Completing the square for He₂H₃⁶⁺ as a piece of the face-centred cubic lattice

Nuclei 1–5, of charges 1, 1, 1, 2, 2, are fixed at (0,1,1), (1,1,0), (1,1,2), (2,0,0) and (2,2,2), in units of 1/√2. An electron in ℝ³, at distances r₁, …, r₅ from them, has H = −½Δ − 1/r₁ − 1/r₂ − 1/r₃ − 2/r₄ − 2/r₅ in atomic units. We bound its ground energy E from below by an inequality that holds point by point.

Bounds are rounded outwards (lower ones down, upper ones up). Gaps, and the percentages of them closed, come from the printed numbers.

For any real vector field F, ‖∇ψ + Fψ‖² ≥ 0 shows that E is at least the infimum of W = V + ½div F − ½|F|², V being H's potential. With unit vectors uᵢ pointing away from the nuclei, div uᵢ = 2/rᵢ. So F = u₁ + u₂ + u₃ + 2u₄ + 2u₅ cancels V exactly, but reaches |F| = 7 far away and proves only E ≥ −24.5.

The point group C₂ makes the sites within {2,3} and {4,5} equivalent. The distances are
site | to 1 | to 2 | to 3 | to 4 | to 5
1 | 0 | 1 | 1 | 1.73 | 1.73
2 | 1 | 0 | 1.41 | 1 | 1.73
4 | 1.73 | 1 | 1.73 | 0 | 2

Keep those cusps but let F = Σ fᵢuᵢ weaken with tᵢ = rᵢ/(rᵢ + 1.2). Then V + ½div F = Σ [(fᵢ − Zᵢ)/rᵢ + ½uᵢ·∇fᵢ], Zᵢ being the charges. Tuning the coefficients, and then searching among round ones nearby, gives
f₁ = 1 − t₁ − 2t₁² + 0.8t₁(t₂+t₃) + 0.6t₁(t₄+t₅),
f₂ = 1 − 2.6t₂ − 3.1t₂² + 0.2t₂t₁ + 2t₂t₃ + 1.9t₂t₄ + 0.8t₂t₅,
f₄ = 2 − 2.5t₄ − 3.9t₄² + 1.1t₄t₁ + 2.1t₄t₂ + 0.2t₄t₃ + 2.1t₄t₅,
and the others by symmetry. Far away every t is 1, so Σ fᵢ = 0.8 + 2×0.2 + 2×1.1 = 3.4 and W = −5.78. At some nearer points, in floating point, with W from the two rounded columns before it:
point | all tᵢ | all fᵢ | V + ½div F | ½F² | W
centroid | 0.41 0.38 0.38 0.49 0.49 | 0.73 0.40 0.40 0.99 0.99 | −5.956 | 0.004 | −5.960
midway 1–2 | 0.29 0.29 0.48 0.52 0.58 | 0.91 0.70 0.07 0.80 0.69 | −4.889 | 0.560 | −5.449
midway 2–4 | 0.52 0.29 0.56 0.29 0.60 | 0.56 0.63 −0.25 1.68 0.55 | −5.125 | 0.281 | −5.406
midway 2–3 | 0.37 0.37 0.37 0.51 0.51 | 0.80 0.42 0.42 0.91 0.91 | −5.870 | 0.033 | −5.903
midway 1–4 | 0.42 0.29 0.48 0.42 0.58 | 0.74 0.65 0.04 1.27 0.64 | −5.457 | 0.492 | −5.949
At a nucleus W stays finite, but can depend on the direction of approach: −4.81 ± 0.79 at 1, −5.49 ± 0.31 at 2 and −5.17 ± 0.73 at 4. The lowest value that a search finds is −5.984, at the distances 1.2, 0.42, 1.6, 1.3, 1.7 from the nuclei. Points prove nothing between them, so interval arithmetic covers space, up to symmetry, with about 100000 boxes, and proves W ≥ −5.99 in all of them and beyond. Hence E ≥ −5.99.

W is concave in the coefficients, so tuning them is a convex problem. The proved floors below come from unrounded coefficients, tuned with a penalty on their size and a margin far away to spare boxes; the last column is the optimum without those, on sample points and uncertified. If ten million boxes give no proof, the penalty is raised, and the table counts only the last try. Gaps are measured from the top of −5.767 ≤ E ≤ −5.748, which 11 Sturmian shells give in 1.3 s.
terms in fᵢ | coefficients | E ≥ | gap/(−E) | boxes | time | optimum
tᵢ | 3 | −9.2 | 60% | 3000 | 0.5 s | −9.16
up to tᵢ² | 6 | −8.2 | 43% | 60000 | 0.3 s | −8.11
up to tᵢ⁴ | 12 | −6.56 | 14% | 100000 | 0.3 s | −6.54
up to tᵢ², tᵢtⱼ | 16 | −5.98 | 4.0% | 300000 | 1.7 s | −5.96
up to tᵢ³, tᵢtⱼ | 19 | −5.95 | 3.5% | 400000 | 2.3 s | −5.94
up to tᵢ⁴, tᵢtⱼ, tᵢ²tⱼ, tᵢtⱼ² | 42 | −5.849 | 1.8% | 7000000 | 21 s | −5.840

From the optimum −8.11, two more powers of tᵢ close 66% of the gap, and the products tᵢtⱼ instead close 91%. Leaving out one product and its symmetric partners lowers the optimum −5.96 to −6.04 for t₂t₄ (1 apart), but widens the fourth row's optimal gap by under a fifth for t₁t₂ (1 apart), t₁t₄ (1.73 apart), t₂t₃ (1.41 apart), t₂t₅ (1.73 apart) or t₄t₅ (2 apart).